4-state Potts model on the fcc lattice, with J₁, J₂ and J₄

The infinite fcc lattice consists of the integer points (x, y, z) with x + y + z even, with metric R² = x² + y² + z². Each site has one of 4 colours s, and H = Σ J δ(sᵢ, sⱼ), counting each pair once, with couplings labelled by symmetry class.

class | R² | example | pairs per site
1 | 2 | (0,0,0) to (1,1,0) | 6
2 | 4 | (0,0,0) to (2,0,0) | 3
4 | 8 | (0,0,0) to (2,2,0) | 6

Bound the ground-state energy per site, E₀, for (J₁, J₂, J₄) = (−5, 4, 1), (3, −1, 2), (3, −1, 1), (−4, 2, 3), (3, 2, −1) and (5, 1, −3).

With spatial averages P = ⟨δ(sᵢ, sⱼ)⟩, the energy per site is E = 6J₁P₁ + 3J₂P₂ + 6J₄P₄. An inequality that holds in every state of a small cluster can be averaged over all the cluster's symmetry images. That makes it a linear constraint on these moments in any configuration, periodic or not. Below, a, b, c, … are the values on a cluster's sites, in order, and brackets give the classes of their pairs. Each step adds a constraint that the last optimum violates, and minimizes E again. The steps were picked from a wider search, with the final certificate known.

For (−5, 4, 1), E = −30P₁ + 12P₂ + 6P₄. Term by term, E ≥ −30 at the moments (P₁, P₂, P₄) = (1, 0, 0).
On the right triangle a (0,0,0), b (2,0,0), c (1,1,0) [ac, bc in class 1; ab in 2], weights 1, 1, −1 give ⟨Σ N²⟩ = 3 − 4P₁ + 2P₂ ≥ 1, or L₁ = 1 − 2P₁ + P₂ ≥ 0. Here N is the total weight of the sites of one colour, and 4 integers with a given sum have the least Σ N² when as equal as possible. It was −1 at the last optimum; now linear programming gives E ≥ −18 at (1, 1, 0).
On the straight row a (0,0,0), b (1,1,0), c (2,2,0) [ab, bc in 1; ac in 4], weights 1, −1, 1 give ⟨Σ N²⟩ = 3 − 4P₁ + 2P₄ ≥ 1, or L₂ = 1 − 2P₁ + P₄ ≥ 0. It was −1; now E ≥ −15 at (1/2, 0, 0).
On a (0,0,0), b (2,0,0), c (1,1,0), d (0,2,0) [ac, bc, cd in 1; ab, ad in 2; bd in 4], weights 1, 1, −1, 1 give ⟨Σ N²⟩ = 4 − 6P₁ + 4P₂ + 2P₄ ≥ 1+1, or L₃ = 1 − 3P₁ + 2P₂ + P₄ ≥ 0. It was −1/2; now E ≥ −14 at (2/3, 1/3, 1/3).
On the centred square a (0,0,0), b (2,0,0), c (1,1,0), d (0,2,0), e (2,2,0) [ac, bc, cd, ce in 1; ab, ad, be, de in 2; ae, bd in 4], weights 1, 1, −2, 1, 1 give ⟨Σ N²⟩ = 8 − 16P₁ + 8P₂ + 4P₄ ≥ 1+1, or L₄ = 3 − 8P₁ + 4P₂ + 2P₄ ≥ 0. It was −1/3; now E ≥ −27/2 at (3/4, 1/2, 1/2).
The certificate is E + 27/2 = 6L₁ + 3L₂ + (3/2)L₄, in which no term is negative. From above, a search of periodic cells suggests colour 1 where x + y − z ≡ 0, 2 mod 8; otherwise colour 2 (4-site cell). Per cell 18 of 24, 6 of 12 and 12 of 24 pairs are alike, which matches the optimum, so E₀ = −27/2.
Relative to the ordering energy (a uniformly random configuration’s energy minus this one’s), −3 + 27/2 = 21/2, the gap went 157%, 43%, 14%, 4.8%, 0, and dropping one constraint reopens it to 14% (L₁), 14% (L₂) or 4.8% (L₄). For general couplings the multipliers are −6J₁ − 3J₂ − 12J₄ on L₁, −3J₁ − 3J₂ on L₂ and (3J₁ + 3J₂ + 6J₄)/2 on L₄. Varying J₂ alone, the proof holds for 3 ≤ J₂ ≤ 5. Below 3 the structure is beaten by colour 1 everywhere, with moments (1, 1, 1).

For (3, −1, 2), E = 18P₁ − 3P₂ + 12P₄. With L₁ to L₄, E ≥ −3 at (0, 1, 0).
On (0,0,0), (2,0,0), (0,2,0) [ab, ac in 2; bc in 4], weights −1, 1, 1 give ⟨Σ N²⟩ = 3 − 4P₂ + 2P₄ ≥ 1, or L₅ = 1 − 2P₂ + P₄ ≥ 0. It was −1; now E ≥ −3/2 at (0, 1/2, 0).
On the tetrahedron a (0,0,0), b (2,0,0), c (0,2,0), d (0,0,2) [ab, ac, ad in 2; bc, bd, cd in 4], weights −1, 1, 1, 1 give ⟨Σ N²⟩ = 4 − 6P₂ + 6P₄ ≥ 1+1, or L₆ = 1 − 3P₂ + 3P₄ ≥ 0. It was −1/2; now E ≥ −1 at (0, 1/3, 0).
On a (1,−1,0), b (0,0,0), c (2,0,0), d (1,1,0), e (1,0,1) [ab, ac, ae, bd, be, cd, ce, de in 1; ad, bc in 2], unit weights give ⟨Σ N²⟩ = 5 + 16P₁ + 4P₂ ≥ 4+1+1+1, or L₇ = −1 + 8P₁ + 2P₂ ≥ 0. It was −1/3; now E ≥ −1/4 at (1/24, 1/3, 0).
On the regular octahedron a (1,0,−1), b (1,−1,0), c (0,0,0), d (2,0,0), e (1,1,0), f (1,0,1) [ab, ac, ad, ae, bc, bd, bf, ce, cf, de, df, ef in 1; af, be, cd in 2], unit weights give ⟨Σ N²⟩ = 6 + 24P₁ + 6P₂ ≥ 4+4+1+1, or L₈ = −2 + 12P₁ + 3P₂ ≥ 0. It was −1/2; now E ≥ 1/2 at (1/12, 1/3, 0).
The certificate is E − 1/2 = (5/2)L₆ + (3/2)L₈ + (9/2)P₄. Take colour 1 where 2y − z ≡ 0, 3 mod 8; colour 2 for 1, 6; colour 3 for 4, 7; otherwise colour 4 (8-site cell). Per cell 4 of 48, 8 of 24 and 0 of 48 pairs are alike, which matches the optimum, so E₀ = 1/2.
Relative to the ordering energy, 27/4 − 1/2 = 25/4, the gap went 56%, 32%, 24%, 12%, 0, and dropping one constraint reopens it to 20% (L₆) or 12% (L₈). As P₂ = 1/3 − (1/3)L₆ + P₄, any configuration within ε of E₀ has 1/3 − (2/15)ε ≤ P₂ ≤ 1/3 + (2/9)ε.

For (3, −1, 1), E = 18P₁ − 3P₂ + 6P₄. With L₁ to L₈, E ≥ 0 at (0, 2/3, 1/3).
The certificate is E = 2L₆ + L₈ + 6P₁. Take colour 1 where 2x + z ≡ 0 mod 4; colour 2 for 2; colour 3 for 3; otherwise colour 4 (4-site cell). Per cell 0 of 24, 8 of 12 and 8 of 24 pairs are alike, which matches the optimum, so E₀ = 0.
Relative to the ordering energy, 21/4, dropping one constraint reopens the gap to 14% (L₆) or 9.5% (L₈). The simpler choice of colour 1 everywhere has moments (1, 1, 1), so the certificate's nonzero terms are L₆ = 1, L₈ = 13 and P₁ = 1, and it lies 2·1 + 13 + 6·1 = 21 above the lower bound.

For (−4, 2, 3), E = −24P₁ + 6P₂ + 18P₄. With L₁ to L₈, E ≥ −21/2 at (1/2, 1/4, 0).
On the centred triangle a (0,1,−1), b (−1,−1,0), c (0,0,0), d (1,0,1) [ac, bc, cd in 1; ab, ad, bd in a further class 3, with R² = 6], weights 1, 1, −1, 1 give ⟨Σ N²⟩ = 4 − 6P₁ + 6P₃ ≥ 1+1, or 1 − 3P₁ + 3P₃ ≥ 0. On a (0,0,0), b (1,1,0), c (2,2,0), d (2,0,2), e (0,2,2) [ab, bc in 1; bd, be in 3; ac, ad, ae, cd, ce, de in 4], weights 1, −1, 1, 1, 1 give ⟨Σ N²⟩ = 5 − 4P₁ + 12P₄ − 4P₃ ≥ 1+1+1, or 1 − 2P₁ + 6P₄ − 2P₃ ≥ 0. Adding these two with weights 2 and 3 cancels P₃ and leaves L₉ = 5 − 12P₁ + 18P₄ ≥ 0. It was −1; now E ≥ −39/4 at (13/24, 7/24, 1/12).
On the centred triangle a (0,1,−1), b (−1,−1,0), c (0,0,0), d (1,0,1) [ac, bc, cd in 1; ab, ad, bd in 3], weights 1, 1, −1, 1 give ⟨Σ N²⟩ = 4 − 6P₁ + 6P₃ ≥ 1+1, or 1 − 3P₁ + 3P₃ ≥ 0. On a (0,0,0), b (2,2,0), c (0,1,1), d (2,1,1), e (2,0,2), f (0,2,2) [ac, bd, cf, de in 1; cd in 2; ad, bc, ce, df in 3; ab, ae, af, be, bf, ef in 4], weights 1, 1, −1, −1, 1, 1 give ⟨Σ N²⟩ = 6 − 8P₁ + 2P₂ + 12P₄ − 8P₃ ≥ 1+1, or 2 − 4P₁ + P₂ + 6P₄ − 4P₃ ≥ 0. Adding these two with weights 4 and 3 cancels P₃ and leaves L₁₀ = 10 − 24P₁ + 3P₂ + 18P₄ ≥ 0. It was −5/8; now E ≥ −161/17 at (47/102, 3/17, 1/34).
On the sites of L₄, weights 1, 1, −1, 1, 1 give ⟨Σ N²⟩ = 5 − 8P₁ + 8P₂ + 4P₄ ≥ 1+1+1, or L₁₁ = 1 − 4P₁ + 4P₂ + 2P₄ ≥ 0. It was −4/51; now E ≥ −47/5 at (7/15, 1/5, 1/30).
The certificate is E + 47/5 = (1/10)L₉ + (4/5)L₁₀ + (9/10)L₁₁. Take colour 1 at (0,0,0), (0,−1,1), (0,1,1), (0,0,2); colour 2 at (1,1,0), (0,2,0), (2,2,0), (1,3,0); colour 3 at (0,−2,0), (3,1,0), (0,4,0), (0,1,3); otherwise colour 4, with periods (1,0,1), (2,4,−2), (−2,4,2) (16-site cell). Per cell 52 of 96, 12 of 48 and 16 of 96 pairs are alike, and the moments are (13/24, 1/4, 1/6), so −47/5 ≤ E₀ ≤ −17/2. The gap, (1/10)·(3/2) + (4/5)·(3/4) + (9/10)·(1/6) = 9/10, comes from L₉ = 3/2, L₁₀ = 3/4 and L₁₁ = 1/6. The search did not close it.
Relative to the ordering energy, 17/2, the gap went 24%, 15%, 11%, 11%, and dropping one constraint widens it to 15% (L₁₀). Dropping another loses only 0.34% (L₉) or 0.83% (L₁₁) of that energy. The simpler choice of colour 1 where x + y − z ≡ 0, 2 mod 8; otherwise colour 2 (4-site cell) has moments (3/4, 1/2, 1/2), so the certificate's nonzero terms are L₉ = 5, L₁₀ = 5/2 and L₁₁ = 1, and it lies (1/10)·5 + (4/5)·(5/2) + (9/10)·1 = 17/5 above the lower bound.

For (3, 2, −1), E = 18P₁ + 6P₂ − 6P₄. With L₁ to L₁₁, E ≥ −3 at (1/6, 0, 1).
The certificate is E + 3 = (3/2)L₈ + (3/2)P₂ + 6(1 − P₄). Take colour 1 at (0,0,0); colour 2 at (1,1,0); colour 3 at (0,1,1); otherwise colour 4, with periods (1,0,1), (1,2,−1), (−1,2,1) (4-site cell). Per cell 4 of 24, 0 of 12 and 24 of 24 pairs are alike, which matches the optimum, so E₀ = −3.
Relative to the ordering energy, 9/2 + 3 = 15/2, dropping one constraint reopens the gap to 10% (L₈). For general couplings the multipliers are J₁/2 on L₈, (6J₂ − 3J₁)/2 on P₂ and −6J₄ on (1 − P₄). Varying J₂ alone, the proof holds for J₂ ≥ 3/2.

For (5, 1, −3), E = 30P₁ + 3P₂ − 18P₄. With L₁ to L₁₁, E ≥ −16 at (0, 2/3, 1).
On a (0,0,0), b (2,0,0), c (1,1,0), d (0,−1,1), e (1,0,1), f (2,1,1) [ac, ad, ae, bc, be, bf, ce, cf, de, ef in 1; ab in 2; af, bd, cd in 3; df in 4], weights 1, 1, 1, −1, 1, 2 give ⟨Σ N²⟩ = 9 + 18P₁ + 2P₂ − 4P₄ ≥ 4+1+1+1, or L₁₂ = 1 + 9P₁ + P₂ − 2P₄ ≥ 0. It was −1/3; now E ≥ −15 at (0, 1, 1).
The certificate is E + 15 = 3L₁₂ + 3P₁ + 12(1 − P₄). Take colour 1 at (0,0,0); colour 2 at (0,1,1); colour 3 at (1,1,0); otherwise colour 4, with periods (2,0,0), (0,2,0), (0,0,2) (4-site cell). Per cell 0 of 24, 12 of 12 and 24 of 24 pairs are alike, which matches the optimum, so E₀ = −15.
Relative to the ordering energy, 15/4 + 15 = 75/4, the gap went 5.3%, 0, and dropping one constraint reopens it to 5.3% (L₁₂). As P₂ = 1 + L₁₂ − 9P₁ − 2(1 − P₄), and P₂ ≤ 1 always, any configuration within ε of E₀ has 1 − 3ε ≤ P₂ ≤ 1.

The searches whose results were kept took 0.8 s.